Order of two Bloch levels at k = (1, 0, 0) in a body-centred orthorhombic lattice with space group Imm2

A particle in the infinite continuum has H = −∇² + V, with

V = 2 C₁ + 1.5 C₂ + 1.5 C₃
C₁ = cos x cos y
C₂ = cos x cos z
C₃ = cos y sin z

The coordinates are the phases bᵢ·r of the conventional cell's reciprocal basis, so ∇² = ∂x² + 1.5∂y² + 2∂z², with energies in units of ħ²b₁²/2m. Reciprocal vectors G = (h, j, l) have integer entries with h + j + l even, and |G|² = h² + 1.5j² + 2l².

At Bloch vector k = (1, 0, 0), sector A is even under (x, y, z) → (x, −y, z), and odd under (−x, y, z). Sector B is even under (−x, y, z) and (x, −y, z). Bound their lowest levels, E_A and E_B, and Δ = E_B − E_A.

Bounds are rounded outwards (lower ones down, upper ones up). Percentages, and bounds on Δ for this V, come from the printed numbers.

Term by term V ≥ −(2×1 + 1.5×1 + 1.5×1) = −5, and subdividing the cell proves V ≥ v = −4.13.

Sector A has symmetrized waves of kinetic energy 1, 4.5, 4.5, …, of which ten are needed.

function | kinetic energy t | mean square
f₁ = sin x | 1 | 1/2
f₂ = sin x cos y sin z | 4.5 | 1/8
f₃ = sin 2x cos y | 5.5 | 1/4
f₄ = sin 2x sin z | 6 | 1/4
f₅ = sin 2x cos z | 6 | 1/4
f₆ = sin x cos 2y | 7 | 1/4
f₇ = sin x cos 2z | 9 | 1/4
f₈ = sin 2x cos 2y sin z | 12 | 1/8
f₉ = sin 2x cos y sin 2z | 13.5 | 1/8
f₁₀ = sin x cos 2y cos 2z | 15 | 1/8

C₁f₁ = (1/2) f₃
C₂f₁ = (1/2) f₅
C₃f₁ = f₂
Vf₁ = 1.5 f₂ + f₃ + 0.75 f₅
C₁f₂ = (1/4) f₄ + (1/4) f₈
C₂f₂ = (1/4) f₉
C₃f₂ = (1/4) f₁ + (1/4) f₆ − (1/4) f₇ − (1/4) f₁₀
Vf₂ = 0.375 f₁ + 0.5 f₄ + 0.375 f₆ − 0.375 f₇ + 0.5 f₈ + 0.375 f₉ − 0.375 f₁₀

So f₁ has energy θ = 1, and squared couplings (after normalization) w₂ = 1.5²/4 = 0.5625, w₃ = 1²/2 = 0.5 and w₅ = 0.75²/2 = 0.28125. Orthogonal to f₁ and f₂, H ≥ t + v ≥ 4.5 − 4.13 = 0.37. So E = 0.23 is a lower bound if the Schur complement of H − E on f₁ and f₂ is nonnegative. Each other function lowers that by at most the product of its couplings over t + v − E, which leaves 1/2 × [[a, b], [b, c]], with
a = 0.77 − 0.5/1.14 − 0.28125/1.64 ≥ 0.159
c = 1.0675 − 0.125/1.64 − 0.0703125/2.64 − 0.0703125/4.64 − 0.0625/7.64 − (9/256)/9.14 − (9/256)/10.64 ≥ 0.934
b = 0.375
As a > 0 and ac ≥ b², E_A ≥ 0.23. From above, f₁ + u f₂ has energy (1 + 0.75 u + 1.125 u²)/(1 + 0.25 u²), and u = −0.41 gives E_A ≤ 0.85.

Sector B starts at t = 1, 1.5, 2, …, of which ten are needed.

function | t | mean square
g₁ = cos x | 1 | 1/2
g₂ = cos y | 1.5 | 1/2
g₃ = cos z | 2 | 1/2
g₄ = sin z | 2 | 1/2
g₅ = cos x cos y cos z | 4.5 | 1/8
g₆ = cos x cos y sin z | 4.5 | 1/8
g₇ = cos 2x cos y | 5.5 | 1/4
g₈ = cos 2x cos z | 6 | 1/4
g₉ = cos x cos 2y | 7 | 1/4
g₁₀ = cos 2y sin z | 8 | 1/4

C₁g₁ = (1/2) g₂ + (1/2) g₇
C₂g₁ = (1/2) g₃ + (1/2) g₈
C₃g₁ = g₆
Vg₁ = g₂ + 0.75 g₃ + 1.5 g₆ + g₇ + 0.75 g₈
C₁g₂ = (1/2) g₁ + (1/2) g₉
C₂g₂ = g₅
C₃g₂ = (1/2) g₄ + (1/2) g₁₀
Vg₂ = g₁ + 0.75 g₄ + 1.5 g₅ + g₉ + 0.75 g₁₀

Here θ = 1, and w₂ = 1² = 1, w₃ = 0.75² = 0.5625, w₆ = 1.5²/4 = 0.5625, w₇ = 1²/2 = 0.5 and w₈ = 0.75²/2 = 0.28125. Keeping g₁ and g₂, with E = −2.39 below 2 − 4.13:
a = 3.39 − 0.5625/0.26 − 0.5625/2.76 − 0.5/3.76 − 0.28125/4.26 ≥ 0.823
c = 3.89 − 0.5625/0.26 − 0.5625/2.76 − 0.5/5.26 − 0.28125/6.26 ≥ 1.382
b = 1
As a > 0 and ac ≥ b², E_B ≥ −2.39. From above, g₁ + u g₂ has energy (1 + 2 u + 1.5 u²)/(1 + u²), and u = −0.78 gives E_B ≤ 0.22.

So far −3.24 ≤ Δ ≤ −0.01, which already puts B lower. Now let P project on a sector's n functions of least kinetic energy, listed above or not. Ritz's upper bound ignores the rest. Schur's lower bound keeps the couplings to them, but lowers V to −4.13 among them. Aronszajn's lowers W = V + 4.13 ≥ 0 to WP(PWP)⁻¹PW, and also bounds the second level, which Temple's inequality needs.

sector | n | Ritz (upper) | Schur | Aronszajn | Temple | (upper − best lower)/splitting | time
A | 1 | 1.00 | −0.29 | −0.14 | no bound | 100% | 4 ms
A | 3 | 0.85 | 0.18 | 0.29 | −0.21 | 49% | 4 ms
A | 7 | 0.673 | 0.652 | 0.653 | 0.630 | 1.8% | 3 ms
A | 16 | 0.6614 | 0.6595 | 0.6595 | 0.6553 | 0.17% | 5 ms
A | 37 | 0.660007 | 0.659993 | 0.659994 | 0.659921 | 0.0011% | 7 ms
B | 1 | 1.00 | −2.97 | −2.67 | no bound | 324% | 4 ms
B | 4 | −0.05 | −1.10 | −0.87 | −13.77 | 72% | 4 ms
B | 9 | −0.39 | −0.55 | −0.53 | −0.81 | 12% | 5 ms
B | 21 | −0.4703 | −0.4757 | −0.4753 | −0.5047 | 0.44% | 5 ms
B | 49 | −0.474349 | −0.474375 | −0.474374 | −0.474671 | 0.0022% | 9 ms
B | 111 | −0.47437067 | −0.47437068 | −0.47437068 | −0.47437084 | 8.8×10⁻⁷% | 23 ms

Hence −1.13437768 ≤ Δ ≤ −1.13436467, and B is lower. Among all the levels at this k (uncertified), E_A is band 2 and E_B is band 1.

First-order perturbation theory gives Δ = 0, missing the splitting. Second order gives 1 − 0.5625/3.5 − 0.5/4.5 − 0.28125/5 ≈ 0.672 for A, which is provably too high, by about 1.1% of |Δ|. For B it gives 1 − 1/0.5 − 0.5625/1 − 0.5625/3.5 − 0.5/4.5 − 0.28125/5 ≈ −1.891, which is provably too low, by about 125% of |Δ|.

With λV in place of V, the two unrounded second-order sums predict Δ ≈ −2.563 λ².

λ | predicted | certified Δ
−1 | −2.56 | [−1.14, −1.13]
0.25 | −0.160 | [−0.138, −0.137]
0.5 | −0.641 | [−0.430, −0.429]
1 | −2.56 | [−1.14, −1.13]
2 | −10.3 | [−2.46, −2.45]
4 | −41.0 | [−4.17, −4.16]